Testing 13 moments of five fermion modes

The c are fermion operators, and n = c†c. Does any state have these means?
  (a) ⟨n₁⟩ = 0.72, ⟨n₂⟩ = 0.9, ⟨n₃⟩ = 0.28, ⟨n₁n₄⟩ = 0, ⟨n₂n₃⟩ = 0.04, ⟨n₂n₅⟩ = 0.36, ⟨n₃n₅⟩ = 0, ⟨c†₂c₃⟩ = 0.14, ⟨n₃c†₂c₅⟩ = 0, ⟨n₅c†₂c₃⟩ = −0.1, ⟨c†₁c†₂c₄c₃⟩ = −0.32, ⟨c†₁c†₅c₄c₂⟩ = 0.48, ⟨c†₁c†₅c₄c₃⟩ = 0.28
  (b) ⟨n₁⟩ = 0.5, ⟨n₂⟩ = 0.5, ⟨n₃⟩ = 0.7, ⟨n₁n₄⟩ = 0.4, ⟨n₂n₃⟩ = 0.2, ⟨n₂n₅⟩ = 0.4, ⟨n₃n₅⟩ = 0.3, ⟨c†₂c₃⟩ = 0, ⟨n₃c†₂c₅⟩ = 0.1, ⟨n₅c†₂c₃⟩ = −0.2, ⟨c†₁c†₂c₄c₃⟩ = 0.05, ⟨c†₁c†₅c₄c₂⟩ = −0.1, ⟨c†₁c†₅c₄c₃⟩ = −0.1
  (c) ⟨n₁⟩ = 0.28, ⟨n₂⟩ = 0.16, ⟨n₃⟩ = 0.92, ⟨n₁n₄⟩ = 0.2, ⟨n₂n₃⟩ = 0.08, ⟨n₂n₅⟩ = 0.08, ⟨n₃n₅⟩ = 0.72, ⟨c†₂c₃⟩ = 0.04, ⟨n₃c†₂c₅⟩ = 0.16, ⟨n₅c†₂c₃⟩ = −0.04, ⟨c†₁c†₂c₄c₃⟩ = −0.16, ⟨c†₁c†₅c₄c₂⟩ = 0.04, ⟨c†₁c†₅c₄c₃⟩ = 0.04
  (d) ⟨n₁⟩ = 0.78, ⟨n₂⟩ = 0.96, ⟨n₃⟩ = 0.56, ⟨n₁n₄⟩ = 0.24, ⟨n₂n₃⟩ = 0.06, ⟨n₂n₅⟩ = 0.62, ⟨n₃n₅⟩ = 0.2, ⟨c†₂c₃⟩ = 0.24, ⟨n₃c†₂c₅⟩ = −0.28, ⟨n₅c†₂c₃⟩ = 0.42, ⟨c†₁c†₂c₄c₃⟩ = 0.2, ⟨c†₁c†₅c₄c₂⟩ = 0, ⟨c†₁c†₅c₄c₃⟩ = 0.4

(a) For A = x₁·c†₂c₃ + x₂·c†₄c₁ + x₃·c†₅c₂ + x₄·c†₅c₃ with real x, every state has ⟨A†A⟩ = xᵀMx ≥ 0 (the G condition). Here Mᵢⱼ is the real part of ⟨Oᵢ†Oⱼ⟩, for the operators O in A. The given means are real, so the adjoint of each operator has the same mean:
  M₁₁ = ⟨n₃⟩ − ⟨n₂n₃⟩; M₁₂ = −⟨c†₁c†₂c₄c₃⟩; M₁₃ = 0; M₁₄ = −⟨n₃c†₂c₅⟩
  M₂₂ = ⟨n₁⟩ − ⟨n₁n₄⟩; M₂₃ = −⟨c†₁c†₅c₄c₂⟩; M₂₄ = −⟨c†₁c†₅c₄c₃⟩
  M₃₃ = ⟨n₂⟩ − ⟨n₂n₅⟩; M₃₄ = ⟨c†₂c₃⟩ − ⟨n₅c†₂c₃⟩
  M₄₄ = ⟨n₃⟩ − ⟨n₃n₅⟩
With the given numbers, M = [[0.24, 0.32, 0, 0], [0.32, 0.72, −0.48, −0.28], [0, −0.48, 0.54, 0.24], [0, −0.28, 0.24, 0.28]]. No principal 2 × 2 minor is negative. Completing squares,
  50xᵀMx = (4/3)(3x₁ + 4x₂)² + (2/7)(−7x₂ + 6x₃ + 7x₄)² + (2/3)(x₂ − 18x₃)² − (1395/7)x₃².

The squared forms are independent, so a negative coefficient makes xᵀMx negative for some x, and no state has these means. For example, A = c†₂c₃ − c†₄c₁ − c†₅c₂ demands ⟨n₁⟩ + ⟨n₂⟩ + ⟨n₃⟩ − ⟨n₁n₄⟩ − ⟨n₂n₃⟩ − ⟨n₂n₅⟩ + 2⟨c†₁c†₂c₄c₃⟩ − 2⟨c†₁c†₅c₄c₂⟩ ≥ 0, but 0.72 + 0.9 + 0.28 − 0.04 − 0.36 + 2·(−0.32) − 2·0.48 = −0.1.

(b) With the given numbers, M = [[0.5, −0.05, 0, −0.1], [−0.05, 0.1, 0.1, 0.1], [0, 0.1, 0.1, 0.2], [−0.1, 0.1, 0.2, 0.4]]. Completing squares,
  20xᵀMx = 2(x₂ + x₃ + 2x₄)² + (1/10)(10x₁ − x₂ − 2x₄)² − (1/10)(x₂ + 22x₄)² + 48x₄².

No state has these means: A = c†₄c₁ − 2c†₅c₂ + c†₅c₃ demands ⟨n₁⟩ + 4⟨n₂⟩ + ⟨n₃⟩ − 4⟨c†₂c₃⟩ − ⟨n₁n₄⟩ − 4⟨n₂n₅⟩ − ⟨n₃n₅⟩ + 4⟨n₅c†₂c₃⟩ + 4⟨c†₁c†₅c₄c₂⟩ − 2⟨c†₁c†₅c₄c₃⟩ ≥ 0, but 0.5 + 4·0.5 + 0.7 − 0.4 − 4·0.4 − 0.3 + 4·(−0.2) + 4·(−0.1) − 2·(−0.1) = −0.1.

(c) With the given numbers, M = [[0.84, 0.16, 0, −0.16], [0.16, 0.08, −0.04, −0.04], [0, −0.04, 0.08, 0.08], [−0.16, −0.04, 0.08, 0.2]]. Completing squares,
  25xᵀMx = (1/2)(−x₂ + 2x₃ + 2x₄)² + (1/6)(8x₁ + 3x₂)² + (1/3)(−4x₁ + 3x₄)² + 5x₁².

No square has a negative coefficient, which proves nothing by itself. But the means are those of |11010⟩ − |11001⟩ + 2|10110⟩ + |10101⟩ + |01110⟩ + |01101⟩ + 4|00111⟩ (created in the order of the modes), of squared norm 25.

(d) With the given numbers, M = [[0.5, −0.2, 0, 0.28], [−0.2, 0.54, 0, −0.4], [0, 0, 0.34, −0.18], [0.28, −0.4, −0.18, 0.36]]. Completing squares,
  50xᵀMx = (1/17)(17x₃ − 9x₄)² + (1/25)(25x₁ − 10x₂ + 14x₄)² + (1/575)(115x₂ − 72x₄)² − (35389/9775)x₄².

No state has these means: A = c†₂c₃ − c†₄c₁ − c†₅c₂ − 2c†₅c₃ demands ⟨n₁⟩ + ⟨n₂⟩ + 5⟨n₃⟩ + 4⟨c†₂c₃⟩ − ⟨n₁n₄⟩ − ⟨n₂n₃⟩ − ⟨n₂n₅⟩ − 4⟨n₃n₅⟩ + 4⟨n₃c†₂c₅⟩ − 4⟨n₅c†₂c₃⟩ + 2⟨c†₁c†₂c₄c₃⟩ − 2⟨c†₁c†₅c₄c₂⟩ − 4⟨c†₁c†₅c₄c₃⟩ ≥ 0, but 0.78 + 0.96 + 5·0.56 + 4·0.24 − 0.24 − 0.06 − 0.62 − 4·0.2 + 4·(−0.28) − 4·0.42 + 2·0.2 − 4·0.4 = −0.22.